Testing six moments of two qubits

X, Y, Z are Pauli matrices. Does any state have these means?
  (a) ⟨X₁⟩ = −0.6, ⟨X₂⟩ = 0.1, ⟨X₁X₂⟩ = −0.2, ⟨Y₁Y₂⟩ = 0.7, ⟨Z₁X₂⟩ = 0.9, ⟨Z₁Z₂⟩ = 0.2
  (b) ⟨X₁⟩ = −0.8, ⟨X₂⟩ = 0.8, ⟨X₁X₂⟩ = −1, ⟨Y₁Y₂⟩ = 0.6, ⟨Z₁X₂⟩ = 0, ⟨Z₁Z₂⟩ = 0.6
  (c) ⟨X₁⟩ = −0.6, ⟨X₂⟩ = 0.2, ⟨X₁X₂⟩ = 0, ⟨Y₁Y₂⟩ = 0.9, ⟨Z₁X₂⟩ = 0.8, ⟨Z₁Z₂⟩ = 0
  (d) ⟨X₁⟩ = 0.6, ⟨X₂⟩ = 0.6, ⟨X₁X₂⟩ = 1, ⟨Y₁Y₂⟩ = −0.8, ⟨Z₁X₂⟩ = 0, ⟨Z₁Z₂⟩ = 0.8

(a) For A = x₁ + x₂·Z₁Z₂ + x₃·iY₁Z₂ + x₄·iY₂ + x₅·Y₁Y₂ with real x, every state has ⟨A†A⟩ = xᵀMx ≥ 0. Here Mᵢⱼ is the real part of ⟨Oᵢ†Oⱼ⟩, for the operators O in A:
  M₁₁ = 1; M₁₂ = ⟨Z₁Z₂⟩; M₁₃ = 0; M₁₄ = 0; M₁₅ = ⟨Y₁Y₂⟩
  M₂₂ = 1; M₂₃ = ⟨X₁⟩; M₂₄ = ⟨Z₁X₂⟩; M₂₅ = −⟨X₁X₂⟩
  M₃₃ = 1; M₃₄ = 0; M₃₅ = −⟨X₂⟩
  M₄₄ = 1; M₄₅ = 0
  M₅₅ = 1
With the given numbers, M = [[1, 0.2, 0, 0, 0.7], [0.2, 1, −0.6, 0.9, 0.2], [0, −0.6, 1, 0, −0.1], [0, 0.9, 0, 1, 0], [0.7, 0.2, −0.1, 0, 1]]. No principal 2 × 2 minor is negative. Completing squares,
  10xᵀMx = (1/10)(9x₂ + 10x₄)² + (1/10)(10x₁ + 2x₂ + 7x₅)² + (3/50)(5x₂ − 20x₃ + 2x₅)² + (1/12150)(70x₃ + 243x₅)² − (3500/243)x₃².

The squared forms are independent, so a negative coefficient makes xᵀMx negative for some x, and no state has these means. For example, A = 2Z₁Z₂ + iY₁Z₂ − 2iY₂ demands 9 + 4⟨X₁⟩ − 8⟨Z₁X₂⟩ ≥ 0, but 9 + 4·(−0.6) − 8·0.9 = −0.6.

(b) With the given numbers, M = [[1, 0.6, 0, 0, 0.6], [0.6, 1, −0.8, 0, 1], [0, −0.8, 1, 0, −0.8], [0, 0, 0, 1, 0], [0.6, 1, −0.8, 0, 1]]. Completing squares,
  5xᵀMx = 5x₄² + (1/5)(5x₁ + 3x₂ + 3x₅)² + (1/5)(4x₂ − 5x₃ + 4x₅)².

No square has a negative coefficient, which proves nothing by itself. But the means are those of 2|↑↑⟩ + |↑↓⟩ − |↓↑⟩ − 2|↓↓⟩ (with Z = 1 on ↑), of squared norm 10.

(c) With the given numbers, M = [[1, 0, 0, 0, 0.9], [0, 1, −0.6, 0.8, 0], [0, −0.6, 1, 0, −0.2], [0, 0.8, 0, 1, 0], [0.9, 0, −0.2, 0, 1]]. Completing squares,
  10xᵀMx = (2/5)(4x₂ + 5x₄)² + (2/5)(3x₂ − 5x₃)² + (1/10)(10x₁ + 9x₅)² + (1/190)(−20x₃ + 19x₅)² − (40/19)x₃².

No state has these means: A = 2 − 4Z₁Z₂ − 2iY₁Z₂ + 3iY₂ − 2Y₁Y₂ demands 37 − 16⟨Z₁Z₂⟩ − 8⟨Y₁Y₂⟩ + 16⟨X₁⟩ − 24⟨Z₁X₂⟩ − 16⟨X₁X₂⟩ − 8⟨X₂⟩ ≥ 0, but 37 − 8·0.9 + 16·(−0.6) − 24·0.8 − 8·0.2 = −0.6.

(d) With the given numbers, M = [[1, 0.8, 0, 0, −0.8], [0.8, 1, 0.6, 0, −1], [0, 0.6, 1, 0, −0.6], [0, 0, 0, 1, 0], [−0.8, −1, −0.6, 0, 1]]. Completing squares,
  5xᵀMx = 5x₄² + (1/5)(5x₁ + 4x₂ − 4x₅)² + (1/5)(3x₂ + 5x₃ − 3x₅)².

The means pass, and are those of 3|↑↑⟩ + |↑↓⟩ + |↓↑⟩ + 3|↓↓⟩, of squared norm 20.